A spin-6 Bose gas with collision energies 1, 2, 0, 5, 1, 7, 3: bounds for all particle numbers

N bosons of spin f = 6 share one spatial mode, so each has 13 states. With n_F the number of pairs of total spin F = 0, 2, 4, 6, 8, 10, 12,
H = n₀ + 2 n₂ + 5 n₆ + n₈ + 7 n₁₀ + 3 n₁₂.
Bound the ground-state energy E_N for every N, and the energy per pair e = lim 2E_N/N².

Bounds are rounded outwards (lower ones down, upper ones up), and the certificate's constant and x_F terms down. Gaps and percentages come from the printed numbers, and pair fractions are rounded to sum to 1.

The energy per pair is linear in the fractions x_F of pairs with each F, and any condensate bounds it from above. In one Zeeman state the x_F are squared Clebsch–Gordan coefficients, and the energies are about 3 for |6⟩, 4.913 for |5⟩, 3.330 for |4⟩, 3.959 for |3⟩, 3.098 for |2⟩, 3.149 for |1⟩ and 3.062 for |0⟩. The lowest has x = (0, 0, 0, 0, 0, 0, 1). Among all superpositions of two Zeeman states, the following have the two lowest interior minima. The state √p |6⟩ + √(1 − p) |−6⟩ has at most 3 p² + 3 (1 − p)² + 2.9383 p(1 − p), which is at most 2.235 at p = 1/2. The state √p |4⟩ + √(1 − p) |−4⟩ has at most 3.3302 p² + 3.3302 (1 − p)² + 3.2634 p(1 − p), which is at most 2.481 at p = 1/2. A search over all 13 amplitudes finds nothing below the best of these, so e ≤ 2.235, with x ≈ (0.07692, 0.24176, 0.14399, 0.03406, 0.00318, 0.00009, 0.50000).

For k = 1, …, 12, the rank-k multipole's square, N + 2 Σ R_k(F) n_F with the 6j symbol R_k(F) = 13{6 6 F; 6 6 k}, isn't negative. So G_k = Σ R_k(F) x_F ≥ −1/(N − 1), which tends to 0. Minimizing over the x_F under such conditions bounds e from below. Start from e ≥ 0 at x₄ = 1, and each time impose the violated one that gains most. Only the closest runners-up are named, and bounds come from the unrounded minima.
1. G₁ = (−42 x₀ − 39 x₂ − 32 x₄ − 21 x₆ − 6 x₈ + 13 x₁₀ + 36 x₁₂)/42 is −16/21 there. Imposing G₁ ≥ 0 gives e ≥ 1.285, at x₈ = 6/7 and x₁₂ = 1/7. In its place, G₉ (which was −0.35) would give 0.536, G₇ (which was −0.065) would give 0.316 and G₄ (which was −0.37) would give 0.268.
2. G₆ = (14212 x₀ − 1938 x₂ − 3800 x₄ + 5253 x₆ − 4710 x₈ + 5797 x₁₀ + 484 x₁₂)/14212 is −0.279 there. Imposing G₆ ≥ 0 gives e ≥ 1.549, at x₀ ≈ 0.096, x₄ ≈ 0.419 and x₁₂ ≈ 0.485. In its place, G₂ (which was −0.32) would give 1.335 and G₅ (which was −0.14) would give 1.327.
3. G₇ = (−106590 x₀ + 36822 x₂ − 6935 x₄ − 8145 x₆ + 8145 x₈ + 29425 x₁₀ + 1089 x₁₂)/106590 is −0.118 there. Imposing G₇ ≥ 0 gives e ≥ 2.022, at x₀ ≈ 0.068, x₂ ≈ 0.222, x₄ ≈ 0.207 and x₁₂ ≈ 0.503. In its place, G₉ (which was −0.24) would give 1.597.
4. G₉ = (−9044 x₀ + 4522 x₂ − 3192 x₄ + 1505 x₆ + 2762 x₈ + 349 x₁₀ + 4 x₁₂)/9044 is −0.030 there. Imposing G₉ ≥ 0 gives e ≥ 2.028, at x₀ ≈ 0.077, x₂ ≈ 0.223, x₄ ≈ 0.155, x₈ ≈ 0.065 and x₁₂ ≈ 0.480. In its place, G₁₀ (which was −0.018) would give 2.028.
All 12 now hold. As Σ x_F = 1,
x₀ + 2 x₂ + 5 x₆ + x₈ + 7 x₁₀ + 3 x₁₂ ≥ 2.0287 + 0.9416 G₁ + 3.734 G₆ + 3.598 G₇ + 0.2236 G₉ + 2.2996 x₆ + 2.1548 x₁₀,
so for every N, 2.0287 N(N − 1) − 8.4972 N ≤ 2E_N ≤ 2.235 N(N − 1). This certificate is rounded.

Unrounded, the best condensate has, for k ≤ 8, G₁ = 0, G₂ ≈ 0.63, G₃ = 0, G₄ ≈ 0.21, G₅ = 0, G₆ ≈ 0.034, G₇ = 0, G₈ ≈ 0.0024. With its energy rounded up to 2.235, the excess of 0.2063 over 2.0287 comes from the certificate's terms (multiplier times value in the unrounded state), led by 3.734·0.0341 for G₆ (62%) and 2.2996·0.0341 for x₆ (38%).

Any q of the bosons have at least the q-particle ground energy, so that energy per pair also bounds e. It can be taken for the plain H, or after subtracting the best multiples of the G_k.
q | levels | e ≥, plain | e ≥, with G_k | gap | time
2 | 7 | 0.000 | 2.028 | 17% | 1 ms
3 | 25 | 1.120 | 2.060 | 14% | 0.2 s
4 | 86 | 1.349 | 2.086 | 12% | 0.6 s
6 | 676 | 1.739 | 2.136 | 8.1% | 3 s
Gaps are shares of 45/13 − 2.235, the gain over the mean pair energy. So 2.136 ≤ e ≤ 2.235, with the lower bound from the row q = 6, whose own certificate isn't printed. With the energy capped at that upper bound, the linear program proves that the optimal condensate has 0.042 ≤ x₀ and a spin per boson, √(42 G₁), of at most 3.04.

At finite N, the bounds on E_N are:
N | ≥ (same certificate) | ≥ (linear program at this N) | ≤ (diagonalization) | ≤ (condensate)
4 | −4.9 | 4.1 | 8.1 | 13.5
5 | −1.0 | 8.8 | 16.8 | 22.4
6 | 4.9 | 15.1 | 26.1 | 33.6
8 | 22.8 | 32.6 | 54.2 | 62.6
9 | 34.7 | 43.8 | 73.3 | 80.5